Bottom of the lowest band, from local energies, in a tetragonal lattice with space group P4₂

A particle in the infinite continuum has H = −∇² + V, where

V = 0.3 C₁ + 0.4 C₂ − 0.6 C₃ − 0.6 C₄
C₁ = cos x + cos y
C₂ = sin 2z
C₃ = cos x cos z − cos y cos z
C₄ = sin x sin y cos z

The coordinates are the phases bᵢ·r of the cell's reciprocal basis, so ∇² = ∂x² + ∂y² + 0.25∂z², with energies in units of ħ²b₁²/2m. Reciprocal vectors G = (h, j, l) have integer entries, and |G|² = h² + j² + 0.25l². Bound the least energy E₀, which is measured from V's mean.

Bounds are rounded outwards (lower ones down, upper ones up). Percentages come from the printed numbers.

Term by term V ≥ −(0.3×2 + 0.4×1 + 0.6×2 + 0.6×1) = −2.8, and subdividing the cell proves V ≥ v = −1.41. To improve on E₀ ≥ −1.41, write H = (∇ + ∇S)†·(∇ + ∇S) + ε, with S real and periodic. Here ε = V + ∇²S − |∇S|² is the local energy of exp(−S). The first term is nonnegative and annihilates exp(−S), so min ε ≤ E₀ ≤ max ε (Barta).

Build S from C₁, C₂, C₃ and C₄. Each symmetrized wave C below has −∇²C = tC, so its coefficient in ∇Cᵢ·∇Cⱼ is that in CᵢCⱼ times (tᵢ + tⱼ − t)/2.

wave | t | size at most
C₁ | 1 | 2
C₂ | 1 | 1
C₃ | 1.25 | 2
C₄ | 2.25 | 1
C₅ = cos 2z | 1 | 1
C₆ = cos x sin z − cos y sin z | 1.25 | 2
C₇ = cos x cos y | 2 | 1
C₈ = cos x sin 2z + cos y sin 2z | 2 | 2
C₉ = sin x sin y sin z | 2.25 | 1
C₁₀ = cos x cos y cos 2z | 3 | 1
C₁₁ = cos x sin 3z − cos y sin 3z | 3.25 | 2
C₁₂ = cos 2x + cos 2y | 4 | 2
C₁₃ = cos 4z | 4 | 1
C₁₄ = cos 2x cos z − cos 2y cos z | 4.25 | 2
C₁₅ = sin x sin y sin 3z | 4.25 | 1
C₁₆ = cos(2x + y) + cos(x − 2y) | 5 | 2
C₁₇ = cos 2x cos 2z + cos 2y cos 2z | 5 | 2
C₁₈ = cos(2x − y) + cos(x + 2y) | 5 | 2
C₁₉ = cos(2x + y) cos z − cos(x − 2y) cos z | 5.25 | 2
C₂₀ = cos(2x − y) cos z − cos(x + 2y) cos z | 5.25 | 2
C₂₁ = cos(2x + y) cos 2z + cos(x − 2y) cos 2z | 6 | 2
C₂₂ = cos(2x − y) cos 2z + cos(x + 2y) cos 2z | 6 | 2
C₂₃ = cos 2x cos 2y | 8 | 1
C₂₄ = cos 2x cos 2y cos 2z | 9 | 1

C₁² = 1 + 2 C₇ + (1/2) C₁₂, so |∇C₁|² = 1 − (1/2) C₁₂
C₁C₂ = C₈, so ∇C₁·∇C₂ = 0
C₁C₃ = (1/2) C₁₄, so ∇C₁·∇C₃ = −(1/2) C₁₄
C₁C₄ = −(1/4) C₁₉ + (1/4) C₂₀, so ∇C₁·∇C₄ = (1/4) C₁₉ − (1/4) C₂₀
C₂² = 1/2 − (1/2) C₁₃, so |∇C₂|² = 1/2 + (1/2) C₁₃
C₂C₃ = (1/2) C₆ + (1/2) C₁₁, so ∇C₂·∇C₃ = (1/4) C₆ − (1/4) C₁₁
C₂C₄ = (1/2) C₉ + (1/2) C₁₅, so ∇C₂·∇C₄ = (1/4) C₉ − (1/4) C₁₅
C₃² = 1/2 + (1/2) C₅ − C₇ − C₁₀ + (1/4) C₁₂ + (1/4) C₁₇, so |∇C₃|² = 5/8 + (3/8) C₅ − (1/4) C₇ + (1/4) C₁₀ − (3/16) C₁₂ − (5/16) C₁₇
C₃C₄ = −(1/8) C₁₆ + (1/8) C₁₈ − (1/8) C₂₁ + (1/8) C₂₂, so ∇C₃·∇C₄ = (3/32) C₁₆ − (3/32) C₁₈ + (5/32) C₂₁ − (5/32) C₂₂
C₄² = 1/8 + (1/8) C₅ − (1/8) C₁₂ − (1/8) C₁₇ + (1/8) C₂₃ + (1/8) C₂₄, so |∇C₄|² = 9/32 + (7/32) C₅ − (1/32) C₁₂ + (1/32) C₁₇ − (7/32) C₂₃ − (9/32) C₂₄

For S = s₁C₁ + s₂C₂ + s₃C₃ + s₄C₄, ε has mean −s₁² − 0.5 s₂² − 0.625 s₃² − 0.28125 s₄², and its terms include C₁ times 0.3 − s₁, C₂ times 0.4 − s₂, C₃ times −0.6 − 1.25 s₃ and C₄ times −0.6 − 2.25 s₄.

The coefficients 0.3, 0.4, −0.48 and −4/15 would make ∇²S cancel V. Tuned for a term-by-term estimate, S = 0.24 C₁ + 0.12 C₂ − 0.25 C₃ − 0.26 C₄ gives
ε = −0.122875 + 0.06 C₁ + 0.28 C₂ − 0.2875 C₃ − 0.015 C₄ − 0.038225 C₅ + 0.015 C₆ + 0.015625 C₇ + 0.0156 C₉ − 0.015625 C₁₀ − 0.015 C₁₁ + 0.04263125 C₁₂ − 0.0072 C₁₃ − 0.06 C₁₄ − 0.0156 C₁₅ − 0.0121875 C₁₆ + 0.01741875 C₁₇ + 0.0121875 C₁₈ + 0.0312 C₁₉ − 0.0312 C₂₀ − 0.0203125 C₂₁ + 0.0203125 C₂₂ + 0.0147875 C₂₃ + 0.0190125 C₂₄.
The waves add up to at most 1.6866 in size, so E₀ ≥ −1.810, which is no better than v.

Tuned for the true minimum, S = 0.17 C₁ + 0.26 C₂ − 0.33 C₃ − 0.2 C₄ gives
ε = −0.1420125 + 0.13 C₁ + 0.14 C₂ − 0.1875 C₃ − 0.15 C₄ − 0.0495875 C₅ + 0.0429 C₆ + 0.027225 C₇ + 0.026 C₉ − 0.027225 C₁₀ − 0.0429 C₁₁ + 0.03611875 C₁₂ − 0.0338 C₁₃ − 0.0561 C₁₄ − 0.026 C₁₅ − 0.012375 C₁₆ + 0.03278125 C₁₇ + 0.012375 C₁₈ + 0.017 C₁₉ − 0.017 C₂₀ − 0.020625 C₂₁ + 0.020625 C₂₂ + 0.00875 C₂₃ + 0.01125 C₂₄.
At (π/2, π/2, 0), ε ≈ −0.493, and subdivision proves −0.531 ≤ ε ≤ 0.45 everywhere.

Since min ε is concave in S, it can be maximized numerically, and then proved by subdivision. The listed waves join S in order of their terms' sizes in the last ε above. The shortfall is measured from the upper end of −0.3087 ≤ E₀ ≤ −0.3086, which Ritz's method and a Schur complement give in 467 fully symmetric functions (the ground state is positive, so it has that symmetry).

waves in S | rounded coefficients of C₁, C₂, C₃, C₄ | E₀ ≥ | relative shortfall | time
C₁, C₂, C₃ and C₄ | 0.17, 0.26, −0.33, −0.20 | −0.528 | 71% | 0.2 s
+ C₆, C₁₄ | 0.17, 0.27, −0.33, −0.20 | −0.525 | 70% (little gain) | 0.2 s
+ C₁₁, C₁₂, C₁₇ | 0.19, 0.27, −0.37, −0.20 | −0.487 | 58% | 0.3 s
+ C₅, C₁₉, C₂₀, C₂₁, C₂₂ | 0.21, 0.30, −0.40, −0.23 | −0.413 | 34% | 1.6 s
+ C₇, C₈, C₉, C₁₀, C₁₃, C₁₅, C₁₆, C₁₈, C₂₃, C₂₄ | 0.23, 0.34, −0.42, −0.25 | −0.362 | 17% | 0.9 s
+ 24 more from the previous row's ε | 0.24, 0.35, −0.43, −0.26 | −0.341 | 10% | 1.9 s

Add one wave to C₁, C₂, C₃ and C₄ and optimize again, for six of the 20 others. C₅ with a rounded coefficient of −0.018 gives E₀ ≥ −0.508 (removing 9.1% of the shortfall), C₁₂ with 0.0039 gives −0.514 (6.4%) and C₁₇ with 0.0072 gives −0.511 (7.7%). C₆, C₁₁ and C₁₄ each remove little or nothing.

Second-order perturbation theory gives −0.3²×1/1 − 0.4²×(1/2)/1 − 0.6²×(1/2)/1.25 − 0.6²×(1/8)/2.25 ≈ −0.3340, which is provably too low, by about 8.2% of |E₀|.